A Schur complement for atoms coupled to cavities on a bow tie

The bonds ⟨ij⟩ are 1–2, 1–3, 2–3, 3–4, 3–5, 4–5. N bosonic excitations hop by −Σ t(bᵢ†bⱼ + bⱼ†bᵢ). On sites 1, 2, 4 and 5 a two-level atom holds at most one, at energy δ, and elsewhere a cavity holds any number, at energy 0. Enclose the lowest eigenvalue E₀ for
  (a) N = 3; t = 1; δ = −8
  (b) N = 3; t = 1; δ = −6
  (c) N = 3; t = 1; δ = 4

Bounds, including intermediate ones, are rounded outwards (lower ones down, upper ones up). Percentages come from the rounded numbers as printed.

(a) Use the symmetric wavefunction ψ of the N positions, labelled by the sites' occupations. A hop from a site with n bosons then carries a factor n. No off-diagonal element is positive, so by Perron–Frobenius some ground state is nonnegative and has every symmetry. Up to the site permutations (1 4 2 5) and (1 2), the amplitudes (with their weights) are ψ₁ on 11100 (12), ψ₂ on 11010 (24), ψ₃ on 10200 (12), ψ₄ on 10110 (24), ψ₅ on 00300 (1). The weight w counts the configurations that share an amplitude, times N!/Π nᵢ!. H is symmetric for the squared norm Σ wψ², and ⟨H⟩ = Σ wψ(Hψ)/Σ wψ². On the amplitudes, H acts as
  (Hψ)₁ = −16ψ₁ − 2ψ₂ − 2ψ₃
  (Hψ)₂ = −ψ₁ − 25ψ₂ − 2ψ₄
  (Hψ)₃ = −2ψ₁ − 9ψ₃ − 4ψ₄ − ψ₅
  (Hψ)₄ = −2ψ₂ − 2ψ₃ − 18ψ₄
  (Hψ)₅ = −12ψ₃

Single out ψ₂, which has the lowest diagonal entry. Call its index a, and write Hₐₖ for the coefficient of ψₖ in (Hψ)ₐ. The block Q of the other amplitudes has no positive off-diagonal element. So for any positive vector u, it exceeds the diagonal matrix of the ratios dₖ = (Qu)ₖ/uₖ by a sum of squares. Eliminating those amplitudes then proves H ≥ E, if E is below every dₖ and Σₖ HₐₖHₖₐ/(dₖ − E) ≤ Hₐₐ − E. With u = (1, …, 1) the ratios are −18, −16, −20, −12, and E = −25.93 passes:
  2/(−18 + 25.93) + 4/(−20 + 25.93) ≤ 0.9268 ≤ −25 + 25.93 = 0.93.

With u = (3, 2, 4, 1) the ratios are −52/3, −41/2, −19, −24, and E = −25.83 passes:
  2/(−52/3 + 25.83) + 4/(−19 + 25.83) ≤ 0.8211 ≤ −25 + 25.83 = 0.83.

For an upper bound, ψ = (4, 18, 2, 5, 1) has Hψ = (−104, −464, −47, −130, −24) and ⟨H⟩ = (−4992 − 200448 − 1128 − 15600 − 24)/(192 + 7776 + 48 + 600 + 1) ≤ −25.7853. Second-order perturbation theory, Hₐₐ − Σₖ HₐₖHₖₐ/(Hₖₖ − Hₐₐ), gives −25 − 2/9 − 4/7 ≈ −25.794, within the bounds.

Hence −25.83 ≤ E₀ ≤ −25.7853, a gap of 2.5% of the trial energy's depth below the best unsymmetrized configuration (at −24). Numerically (uncertified) E₀ ≈ −25.7873, so the lower bound has 96% of the slack.

(b) Now
  (Hψ)₁ = −12ψ₁ − 2ψ₂ − 2ψ₃
  (Hψ)₂ = −ψ₁ − 19ψ₂ − 2ψ₄
  (Hψ)₃ = −2ψ₁ − 7ψ₃ − 4ψ₄ − ψ₅
  (Hψ)₄ = −2ψ₂ − 2ψ₃ − 14ψ₄
  (Hψ)₅ = −12ψ₃

Single out ψ₂. With u = (1, …, 1) the ratios are −14, −14, −16, −12, and E = −20.26 passes:
  2/(−14 + 20.26) + 4/(−16 + 20.26) ≤ 1.2585 ≤ −19 + 20.26 = 1.26.

With u = (3, 2, 4, 2) the ratios are −40/3, −19, −15, −12, and E = −20.09 passes:
  2/(−40/3 + 20.09) + 4/(−15 + 20.09) ≤ 1.0819 ≤ −19 + 20.09 = 1.09.

For an upper bound, ψ = (5, 18, 3, 7, 2) has Hψ = (−102, −361, −61, −140, −36) and ⟨H⟩ = (−6120 − 155952 − 2196 − 23520 − 72)/(300 + 7776 + 108 + 1176 + 4) ≤ −20.0619. Second-order perturbation theory gives −19 − 2/7 − 4/5 ≈ −20.086, within the bounds.

Hence −20.09 ≤ E₀ ≤ −20.0619, a gap of 1.4% of the trial energy's depth below the best unsymmetrized configuration (at −18). Numerically E₀ ≈ −20.0626, so the lower bound has 98% of the slack.

(c) Now
  (Hψ)₁ = 8ψ₁ − 2ψ₂ − 2ψ₃
  (Hψ)₂ = −ψ₁ + 11ψ₂ − 2ψ₄
  (Hψ)₃ = −2ψ₁ + 3ψ₃ − 4ψ₄ − ψ₅
  (Hψ)₄ = −2ψ₂ − 2ψ₃ + 6ψ₄
  (Hψ)₅ = −12ψ₃

Single out ψ₅. With u = (1, 1, 3, 1) the ratios are 0, 8, 1, −2, and E = −3 passes:
  12/(1 + 3) ≤ 3.0000 ≤ 3.

With u = (2, 1, 7, 2) the ratios are 0, 5, 9/7, −2, and E = −2.89 passes:
  12/(9/7 + 2.89) ≤ 2.8738 ≤ 2.89.

For an upper bound, ψ = (1, 0, 5, 1, 22) has Hψ = (−2, −3, −13, −4, −60) and ⟨H⟩ = (−24 − 780 − 96 − 1320)/(12 + 300 + 24 + 484) = −111/41 ≤ −2.7073. Second-order perturbation theory gives −4, provably too low.

Hence −2.89 ≤ E₀ ≤ −2.7073, a gap of 6.7% of the trial energy's depth below the best unsymmetrized configuration (at 0). Numerically E₀ ≈ −2.7366, so the lower bound has 84% of the slack.